Handy–Bessis bounds for the asymmetric double well x⁸ + 2x⁶ − 6x⁵ − 0.25x² + x

A particle on the whole line has H = ½p² + V, with V = x⁸ + 2x⁶ − 6x⁵ − 0.25x² + x and ħ = m = 1. V has a local minimum of −3.88 at x ≈ 1.23; a local minimum of −0.374 at x ≈ −0.429; a local maximum of 0.310 at x ≈ 0.424. Bound the lowest level, E₀.

Bounds, including derived ones, are rounded outwards (lower ones down, upper ones up). Widths come from the printed numbers.

The lowest state has no node, so μₜ = ∫xᵗψ dx are the moments of a positive measure. For a test function h, (H − E)h = R with
  R = −0.5h″ + (x⁸ + 2x⁶ − 6x⁵ − 0.25x² + x − E)h.
At E = E₀, ∫Rψ dx = 0. Taking h = xᵗ gives
  μₜ₊₈ + 2μₜ₊₆ − 6μₜ₊₅ − 0.25μₜ₊₂ + μₜ₊₁ − Eμₜ − 0.5t(t − 1)μₜ₋₂ = 0
With μ₀ = 1, in terms of E, μ₁, μ₂, μ₃, μ₄, μ₅, μ₆ and μ₇,
  μ₈ = E − μ₁ + 0.25μ₂ + 6μ₅ − 2μ₆
  μ₉ = Eμ₁ − μ₂ + 0.25μ₃ + 6μ₆ − 2μ₇
  μ₁₀ = 1 − 2E + 2μ₁ − 0.5μ₂ + Eμ₂ − μ₃ + 0.25μ₄ − 12μ₅ + 4μ₆ + 6μ₇
  μ₁₁ = 6E − 3μ₁ − 2Eμ₁ + 3.5μ₂ − 0.5μ₃ + Eμ₃ − μ₄ + 36.25μ₅ − 24μ₆ + 4μ₇

Their Hankel matrix must be positive. For instance,
  μ₆μ₈ − μ₇² = Eμ₆ − μ₁μ₆ + 0.25μ₂μ₆ + 6μ₅μ₆ − 2μ₆² − μ₇² ≥ 0
Where that fails, some h has R > 0, which the integral above forbids at E₀. At E = −1,
  h = x⁸ − 2x⁶ − 7x⁵ + 2x⁴ + 10x³ + 3x² + 8.5
  h″ = 56x⁶ − 60x⁴ − 140x³ + 24x² + 60x + 6
  R = x¹⁶ − 13x¹³ − 2x¹² + 8x¹¹ + 48.75x¹⁰ + 9x⁹ − 44x⁸ − 18.25x⁷ − 20.5x⁶ − 58.5x⁵ + 41.25x⁴ + 83x³ − 11.125x² − 21.5x + 5.5
R is positive, with minimum 0.40 at x ≈ 0.330. As h > 0 too, the local energy E + R/h exceeds E, and E₀ > −1 (Barta).
At E = 1,
  h = x⁸ − 3x⁷ − 3x⁶ + 14x⁵ − 10x⁴ − 10x³ + 60x² − 20x − 70
  h″ = 56x⁶ − 126x⁵ − 90x⁴ + 280x³ − 120x² − 60x + 120
  R = x¹⁶ − 3x¹⁵ − x¹⁴ + 2x¹³ + 2x¹² + 36x¹¹ − 44.25x¹⁰ + 21.75x⁹ + 106.75x⁸ − 403.5x⁷ − 28.5x⁶ + 461.5x⁵ + 30x⁴ − 65x³ − 2.5x² − 20x + 10
R is positive, with minimum 2.2 at x ≈ 0.395. Here h changes sign at x ≈ −1.04 and 1.54. Kept only where h < 0, so that hR < 0, the test function is a trial state of energy below E, so E₀ < 1.
The table has the best bounds found as more moments are used, each with an exactly checked h. Diagonalization guides the search for E. The interval's width is relative to the first excitation energy, E₁ − E₀ ≈ 1.74.

moments up to | matrix size | E₀ | width | seconds
x⁸ | 5 | ≥ −3.89 | — | 0.02
x¹⁰ | 6 | ≥ −3.89 | — | 0.03
x¹² | 7 | ≥ −2.85 | — | 0.03
x¹⁴ | 8 | [−1.25, 1.16] | 1.4 | 0.04
x¹⁶ | 9 | [−0.82, 0.69] | 0.87 | 0.05
x²⁰ | 11 | [−0.40, 0.13] | 0.30 | 0.07
x²⁴ | 13 | [−0.18, −0.04] | 0.080 | 0.1
x²⁸ | 15 | [−0.119, −0.090] | 0.017 | 0.2
x³² | 17 | [−0.1131, −0.1074] | 0.0033 | 0.2
x⁴⁰ | 21 | [−0.10918, −0.10897] | 1.2×10⁻⁴ | 0.4

Any positive factor may multiply both the measure and the test function, which changes the recursion. With moments up to x²⁴, and factors scaled to the diagonalized state's size:

factor | E₀ | width
exp(−0.13x²) | [−0.17, −0.03] | 0.080
exp(−0.3x²) | [−0.149, −0.02] | 0.074
exp(−0.8x²) | [−0.151, −0.03] | 0.070
exp(−0.05x⁴) | [−0.144, −0.05] | 0.054
exp(−0.13x⁴) | [−0.122, −0.072] | 0.029
exp(−0.3x⁴) | [−0.121, −0.1049] | 0.0093

With the factor exp(−0.3x⁴),
  R = −0.5h″ + 1.2x³h′ + (x⁸ + 1.28x⁶ − 6x⁵ + 1.55x² + x − E)h
  μₜ₊₈ + 1.28μₜ₊₆ − 6μₜ₊₅ + 0.05(24t + 31)μₜ₊₂ + μₜ₊₁ − Eμₜ − 0.5t(t − 1)μₜ₋₂ = 0
At E = −0.7,
  h = x⁸ − 2x⁷ − 4x⁶ + 4x⁵ + 8x⁴ + 2x³ + 4x + 7.6
  h′ = 8x⁷ − 14x⁶ − 24x⁵ + 20x⁴ + 32x³ + 6x² + 4
  h″ = 56x⁶ − 84x⁵ − 120x⁴ + 80x³ + 96x² + 12x
  R = x¹⁶ − 2x¹⁵ − 2.72x¹⁴ − 4.56x¹³ + 14.88x¹² + 31.12x¹¹ − 2.61x¹⁰ − 60.34x⁹ − 40.7x⁸ + 29.92x⁷ + 9.728x⁶ + 17.5x⁵ + 67.6x⁴ − 27.6x³ − 32.22x² + 4.4x + 5.32
R is positive, with minimum 0.59 at x ≈ 0.572. Also h > 0, so E₀ > −0.7.
At E = 0.4,
  h = x⁶ − 2x⁴ − x³ + x² − 2.7x − 2.9
  h′ = 6x⁵ − 8x³ − 3x² + 2x − 2.7
  h″ = 30x⁴ − 24x² − 6x + 2
  R = x¹⁴ − 0.72x¹² − 7x¹¹ − 1.56x¹⁰ + 8.02x⁹ + 13.13x⁸ − 8.456x⁷ − 0.612x⁶ + 10.25x⁵ − 11.25x⁴ − 6.025x³ + 4.405x² + 1.18x + 0.16
R is positive, with minimum 0.090 at x ≈ −0.115. Here h changes sign at x ≈ −0.835 and 1.75, so E₀ < 0.4.

moments up to | E₀ with this factor | width | seconds
x⁸ | ≥ −4.05 | — | 0.02
x¹⁰ | [−1.46, 1.27] | 1.6 | 0.03
x¹² | [−1.11, 1.24] | 1.4 | 0.04
x¹⁴ | [−1.01, 0.28] | 0.74 | 0.05
x¹⁶ | [−0.51, 0.10] | 0.35 | 0.06
x²⁰ | [−0.140, −0.03] | 0.063 | 0.09
x²⁴ | [−0.121, −0.1049] | 0.0093 | 0.1
x²⁸ | [−0.1096, −0.1074] | 0.0013 | 0.2
x³² | [−0.10924, −0.10896] | 1.6×10⁻⁴ | 0.2
x⁴⁰ | [−0.1090375, −0.1090332] | 2.5×10⁻⁶ | 0.4

E₀ is concave in the coefficient of x in V, with slope ⟨x⟩. The same method gives E₀ ≥ −0.1853373 at 0.9 and E₀ ≥ −0.0351123 at 1.1. The chords to E₀ ≤ −0.1090332 at 1 put ⟨x⟩ in [0.739, 0.764], and diagonalization gives 0.752.

Let E* be the lowest level for V = x⁸ + 2x⁶ − 6x⁵ − 0.125x² + x. With test functions exp(−0.3x⁴) h,
  R = −0.5h″ + 1.2x³h′ + (x⁸ + 1.28x⁶ − 6x⁵ + 1.675x² + x − E)h
  μₜ₊₈ + 1.28μₜ₊₆ − 6μₜ₊₅ + 0.025(48t + 67)μₜ₊₂ + μₜ₊₁ − Eμₜ − 0.5t(t − 1)μₜ₋₂ = 0
  μ₈ = E − μ₁ − 1.675μ₂ + 6μ₅ − 1.28μ₆
  μ₉ = Eμ₁ − μ₂ − 2.875μ₃ + 6μ₆ − 1.28μ₇
At E = −2,
  h = x² + 1
  h′ = 2x
  h″ = 2
  R = x¹⁰ + 2.28x⁸ − 6x⁷ + 1.28x⁶ − 6x⁵ + 4.075x⁴ + x³ + 3.675x² + x + 1
R is positive, with minimum 0.75 at x ≈ 1.26. Also h > 0, so E* > −2.
At E = 0.5,
  h = x⁶ − 2x⁴ − x³ + x² − 2.6x − 2.6
  h′ = 6x⁵ − 8x³ − 3x² + 2x − 2.6
  h″ = 30x⁴ − 24x² − 6x + 2
  R = x¹⁴ − 0.72x¹² − 7x¹¹ − 1.56x¹⁰ + 8.12x⁹ + 13.555x⁸ − 8.328x⁷ − 1.178x⁶ + 8.325x⁵ − 10.925x⁴ − 5.975x³ + 4.545x² + 1.7x + 0.3
R is positive, with minimum 0.16 at x ≈ −0.159. Here h changes sign at x ≈ −0.781 and 1.74, so E* < 0.5.
Moments up to x⁴⁰ put E* in [−0.0129134, −0.0129093], and E* − E₀ in [0.0961198, 0.0961282].